Certifying the spin gap of a C₁₀H₁₀ anion with one square in the Hubbard model

The neutral parent is C₁₀H₁₀, with the SMILES [CH2]C(=C)C1=CC(C([CH2])=C)=C1. Its 10 carbons, numbered in that order, have one π orbital each, and the 10 bonds are 1–2–3, 4–5–6–7–8, 2–4, 4–10, 6–10 and 7–9. The Hamiltonian is H = −t Σ hᵢⱼ + U Σ nᵢ↑nᵢ↓, where hᵢⱼ = Σσ (c†ᵢσ cⱼσ + h.c.) hops along a bond. Here t = 1 and U = 2, so energies are in units of t.

For 11 π electrons in this finite lattice model, E(S) is the lowest energy with total spin S. Which spin lies lowest, and by how much?

Bounds are rounded outwards (lower ones down, upper ones up). Gaps and ratios come from the rounded numbers.

The Hückel levels are ±2.358, ±1.732, ±1.199 and 0 (four times), so 11 free electrons leave an open shell, with five in the four orbitals at 0. The table has the first four of the five possible spins.

S | multiplets | free electrons | E(S) ≤ (Lanczos vector)
1/2 | 27,720 | −10.58 | −5.8726
3/2 | 19,800 | −10.58 | −5.8526
5/2 | 4,950 | −9.38 | −5.1744
7/2 | 440 | −6.45 | −3.1414

The trial states suggest Δ = E(3/2) − E(1/2) ≈ 0.0200, but a positive lower bound on Δ needs a lower bound on E(3/2) above −5.8726. We minimize ⟨H⟩ over moments for which ⟨A†B⟩ is a positive semidefinite matrix, and verify the dual solution in interval arithmetic. The sector enters as ⟨A†Z⟩ = 0 for Z = Σnᵢ − 11 and the total Sᶻ − S and S⁺, which annihilate a multiplet's top state. Moments are averaged over the 16 permutations of the atoms that preserve H. Rung 0 draws A and B from 1, cᵢσ, nᵢ, nᵢ↑nᵢ↓, cᵢ↑cᵢ↓ and the spins Sᵢ, and each later rung adds a family, all together with adjoints, spin-rotated images and i ↔ j.

rung | added | moments | seconds | E(1/2) ≥ | E(3/2) ≥ | Δ ≥ | Δ ≤
0 | – | 179 and 179 | 0.5 | −8.5794 | −8.5794 | −2.7068 | 2.7268
1 | nᵢ↓cᵢ↑ on the 10 atoms | 253 and 253 | 0.5 | −6.7295 | −6.3621 | −0.4895 | 0.8769
2 | Sᶻᵢcⱼ↑ + S⁻ᵢcⱼ↓ on the 10 bonds | 478 and 478 | 1.3 | −6.2583 | −6.0964 | −0.2238 | 0.4057
3 | Sᶻᵢcₖ↑ + S⁻ᵢcₖ↓ on the 12 pairs i, k two bonds apart | 885 and 885 | 4.0 | −6.0360 | −5.9742 | −0.1016 | 0.1834
4 | c†ⱼ↓cᵢ↑cᵢ↓ on the 10 bonds | 1302 and 1302 | 8.8 | −6.0253 | −5.9620 | −0.0894 | 0.1727
5 | nᵢcⱼ↑ on the 10 bonds | 1800 and 1800 | 18 | −5.9909 | −5.9231 | −0.0505 | 0.1383
6 | c†ᵢσ cⱼσ′ and cᵢσ cⱼσ′ on the 10 bonds | 2006 and 2006 | 25 | −5.9874 | −5.9205 | −0.0479 | 0.1348

No rung proves Δ > 0: the last leaves 0.0679 between the bounds on E(3/2), which is 3.4 times the expected gap. The differences of each rung's two lower bounds, 0.3674, 0.1619, 0.0618, 0.0633, 0.0678 and 0.0669 from rung 1 on, are only estimates. At rung 6, a rotation-invariant mixture with only ⟨S²⟩ ≥ 15/4 has 950 moments and gives E(3/2) ≥ −5.9906, a loss of 0.0701. Keeping Sᶻ = 3/2 but dropping the condition on S⁺ gives −5.9208, a loss of 0.0003.

Some uncertified moments at rung 6, beside the symmetry-averaged trial states', are:

moment | S = 1/2, optimum | S = 1/2, trial | S = 3/2, optimum | S = 3/2, trial
⟨Sᶻ₁⟩ | 0.098 | −0.003 | 0.270 | 0.279
⟨Sᶻ₂⟩ | −0.015 | 0.005 | −0.036 | −0.042
⟨Sᶻ₄⟩ | −0.004 | −0.027 | 0.006 | −0.039
⟨Sᶻ₅⟩ | 0.072 | 0.278 | 0.240 | 0.274
⟨h₁₂⟩ | 1.132 | 1.134 | 1.124 | 1.141
⟨h₂₄⟩ | 0.900 | 0.897 | 0.902 | 0.875
⟨h₄₅⟩ | 0.913 | 0.914 | 0.907 | 0.916
electrons per orbital at −1.732 | 1.960 | 1.956 | 1.959 | 1.958
electrons per orbital at −1.199 | 1.950 | 1.940 | 1.947 | 1.937
electrons per orbital at 0.000 | 1.217 | 1.223 | 1.209 | 1.226
electrons per orbital at 1.199 | 0.129 | 0.139 | 0.168 | 0.117
electrons per orbital at 1.732 | 0.075 | 0.061 | 0.074 | 0.073

For other values of U the first rungs give these lower bounds on Δ.

U | E(1/2) ≤ | E(3/2) ≤ | difference | rung 1 | rung 2 | rung 3 | rung 4 | rung 5 | rung 6
1 | −8.067 | −8.058 | 0.009 | −0.158 | −0.087 | −0.027 | −0.023 | −0.009 | −0.009
4 | −2.210 | −2.185 | 0.025 | −1.029 | −0.473 | −0.292 | −0.262 | −0.162 | −0.157
8 | 3.439 | 3.454 | 0.015 | −1.555 | −0.704 | −0.498 | −0.446 | −0.274 | −0.270
16 | 12.559 | 12.564 | 0.005 | −1.810 | −0.800 | −0.595 | −0.535 | −0.270 | −0.266